Adsorption–desorption dynamics of a lattice gas with excluded distances

Each site of an infinite chain is empty (0) or holds a particle (1). There may be no pair of particles at distance 2. A configuration's weight has a factor 1/2 for each particle and 1/2 for each pair of particles at distance 1. A particle leaves at rate 1, and an empty site fills at the rate new weight/old weight. Bound the generator's gap Δ in equilibrium.

All bounds are rounded outwards (lower ones down, upper ones up). The percentage width comes from the printed bounds, as does the percentage after “at least”, which is rounded down.

Minus the generator is H = Σhᵢ, where hᵢ flips site i (the dot), and is a projector times the sum g of its two rates:
context | 0 → 1 | 1 → 0 | g
00·00 | 1/2 | 1 | 3/2
00·10 01·00 | 1/4 | 1 | 5/4
Elsewhere its value is forced.
The moves connect all fillings of 3 or more sites, so only constants are invariant.

Path coupling gives Δ ≥ κ if a one-site difference between two copies always heals faster, by κ, than it spreads. It spreads to a neighbour at the difference of that neighbour's two flip rates. The worst contexts, one for each net rate:
context | healing rate | spreading rates at offsets −2,−1,1,2 | net
0100·0011 | 3/2 | 1/4, 0, 0, 0 | 5/4
0001·0001 | 5/4 | 1/4, 0, 0, 0 | 1
0000·0011 | 3/2 | 1/2, 1/4, 0, 0 | 3/4
0000·0001 | 3/2 | 1/2, 1/4, 1/4, 0 | 1/2
0000·0000 | 3/2 | 1/2, 1/4, 1/4, 1/2 | 0
So it fails.

On 2 free sites (in parentheses) between fixed ones, the nonzero blocks of H are
00(00,01,10,11)00: [[4,−2,−2,0], [−4,5,0,−1], [−4,0,5,−1], [0,−4,−4,8]]/4, characteristic polynomial x(4x − 5)(4x² − 17x + 17), eigenvalues 0, 5/4, (17 − √17)/8, (17 + √17)/8
00(00,10)01 (and 1 more with this spectrum): [[1,−1], [−2,2]]/2, eigenvalues 0, 3/2
00(00,01)10 (and 3 more with this spectrum): [[1,−1], [−4,4]]/4, eigenvalues 0, 5/4

On 3 free sites, the nonzero blocks of H are
00(000,001,010,011,100,110)00: [[6,−2,−2,0,−2,0], [−4,5,0,−1,0,0], [−4,0,6,−1,0,−1], [0,−4,−4,8,0,0], [−4,0,0,0,5,−1], [0,0,−4,0,−4,8]]/4, characteristic polynomial x(x − 1)(4x − 9)(16x³ − 100x² + 196x − 121), eigenvalues 0, 1, 1.30, 1.91, 9/4, …
00(000,010,100,110)01 (and 1 more with this spectrum): [[4,−2,−2,0], [−4,5,0,−1], [−4,0,5,−1], [0,−4,−4,8]]/4, characteristic polynomial x(4x − 5)(4x² − 17x + 17), eigenvalues 0, 5/4, (17 − √17)/8, (17 + √17)/8
00(000,001,100)10 (and 1 more with this spectrum): [[3,−1,−2], [−4,4,0], [−4,0,4]]/4, eigenvalues 0, 1, 7/4
00(000,100)11 (and 2 more with this spectrum): [[1,−1], [−2,2]]/2, eigenvalues 0, 3/2
01(000,100)01 (and 3 more with this spectrum): [[1,−1], [−4,4]]/4, eigenvalues 0, 5/4
01(000,001,100)10: [[2,−1,−1], [−4,4,0], [−4,0,4]]/4, eigenvalues 0, 1, 3/2

A short certificate, checked exactly, is M = 0.5{h₁,h₂} + 0.5{h₂,h₃} + {h₁,h₃} + ΣᵢΣ_P aᵢ(P) g(P) Pᵢ ≥ 0, where h = Σg(P) P, with one projector P for each context:
context | g | a₁, a₂, a₃ | g − Σa
00·00 | 3/2 | 0.46, 0.03, 0.47 | 0.54
00·10 | 5/4 | 0.43, 0, 0.28 | 0.54
01·00 | 5/4 | 0.3, 0, 0.41 | 0.54
The anticommutators have total weight 1 at each distance up to 2, as in H², and farther terms commute and have products ≥ 0. So the translates of M add up to at most H² − 0.54H, and Δ ≥ 0.54.

The transfer matrix on 00, 01, 10, 11 is [[4,2,0,0], [0,0,4,1], [4,0,0,0], [0,0,4,0]]/4. From 8x⁴ − 8x³ − 4x − 1 = 0 its top eigenvalue is 1.334, with left vector (1, 0.3749, 0.3338, 0.07027) and right (1, 0.6675, 0.7498, 0.5621). Unrounded, these give P(000) = 0.487, P(001) = 0.162, P(010) = 0.137, P(011) = 0.026, P(100) = 0.162, P(110) = 0.026.

Upper bounds. A test function Σₓe^(ikx)uₓ gives Δ ≤ f/S, its Dirichlet form over its variance, per site. Below, [w] is 1 where the string w occurs and 0 elsewhere. For u = [0] at k = π/2, f sums probability × rate × |change|² over one direction of each move that contributes: (1→0) 0.188145 × 1 × 1. S is the Fourier sum of the covariances at all distances, and both come from unrounded values. The best few distinct bounds from each length of string, with k the best multiple of π/2 or π/3 for each u:
u | mean | covariance at distance 0, 1, … | k | S | f | Δ ≤
[0] | 0.812 | 0.153, −0.00975, −0.0354 | π/2 | 0.243708 | 0.188145 | 0.773
[00] | 0.649 | 0.228, 0.0652, −0.0566 | π/2 | 0.379 | 0.325 | 0.858
[01] | 0.162 | 0.136, −0.0264, −0.0264 | π/2 | 0.203 | 0.188 | 0.927
[001] | 0.162 | 0.136, −0.0264, −0.0264 | π/2 | 0.203 | 0.188 | 0.927
[010] | 0.137 | 0.118, −0.0187, −0.0187 | 2π/3 | 0.173 | 0.188 | 1.09
[0010] | 0.137 | 0.118, −0.0187, −0.0187, 0.0101 | 2π/3 | 0.173 | 0.188 | 1.09
Optimizing u on 3, 4, 5, 7, 9 sites (2, 3, 6, 15, 40 parameters, 0.08 s) gives Δ ≤ 0.759, 0.7567, 0.74782, 0.74771, 0.74771 at k = 13π/24.

Lower bounds. Let εₘ be the least nonzero level of m consecutive terms with the worst fixed boundary. Terms more than 2 apart commute, so their products are ≥ 0, and ‖h‖ ≤ 3/2. Squaring the block and adding its translates, as Knabe did, then gives Δ ≥ (mεₘ − 2² × 3/2)/(m − 2). Gosset and Mozgunov's weights j(m + 1 − j) on the terms give (275/252)(ε₉ − 369/550) at m = 9. More flexibly, a semidefinite program makes Σᵢⱼhᵢhⱼ/(m − |i − j|) − γΣhᵢ/m + Y⊗1 − 1⊗Y ≥ 0 on the block, where Y acts on the excited states of m − 1 terms, within each class of strings that they connect. Over all translates Y cancels and only distant products are missing, so H² ≥ γH and Δ ≥ γ.
m | largest matrix | εₘ ≥ | that boundary | Knabe | Gosset–Mozgunov | unknowns in Y | γ | seconds
3 | 6 | 1 | 00…00 | none | none | 12 | 0.556 | 0.07
4 | 9 | 0.9294 | 00…00 | none | none | 43 | 0.590 | 0.08
5 | 15 | 0.8987 | 00…00 | none | none | 130 | 0.730 | 0.1
6 | 25 | 0.8564 | 00…00 | none | none | 371 | 0.737 | 0.2
7 | 40 | 0.8513 | 00…10 | none | none | 1020 | 0.7459 | 0.7
8 | 64 | 0.8220 | 00…00 | 0.096 | 0.0252 | 2754 | 0.74676 | 7
9 | 104 | 0.8220 | 00…01 | 0.199 | 0.164 | 7344 | 0.74690 | 83

What mattered at m = 7. Each version of that inequality is limited by a worst block state (uncertified), whose products at distance 0, 1, … add up to about the best γ, in units of its energy. With Y = 0 it has 14, <1, 36, <1, 36, <1, 14% of its energy on successive terms, whereas Y forces equal shares.
version | % of its energy in the leading contexts | products by distance | γ
Y = 0 | 00·00: 74, 00·10: 13, 01·00: 13 | 1.435, −0.012, −0.814, 0.005, 0.021, 0.0001, ≈0 | 0.635
no products beyond distance 2 | 00·00: 72, 00·10: 14, 01·00: 14 | 1.430, −0.042, −0.741 | 0.646
full | 00·00: 72, 00·10: 14, 01·00: 14 | 1.430, −0.036, −0.675, 0.006, 0.021, ≈0, ≈0 | 0.7459

So 0.74690 ≤ Δ ≤ 0.74771, a width of 0.11% of the upper bound. The level ε₉ exceeds Δ by at least 9.9%.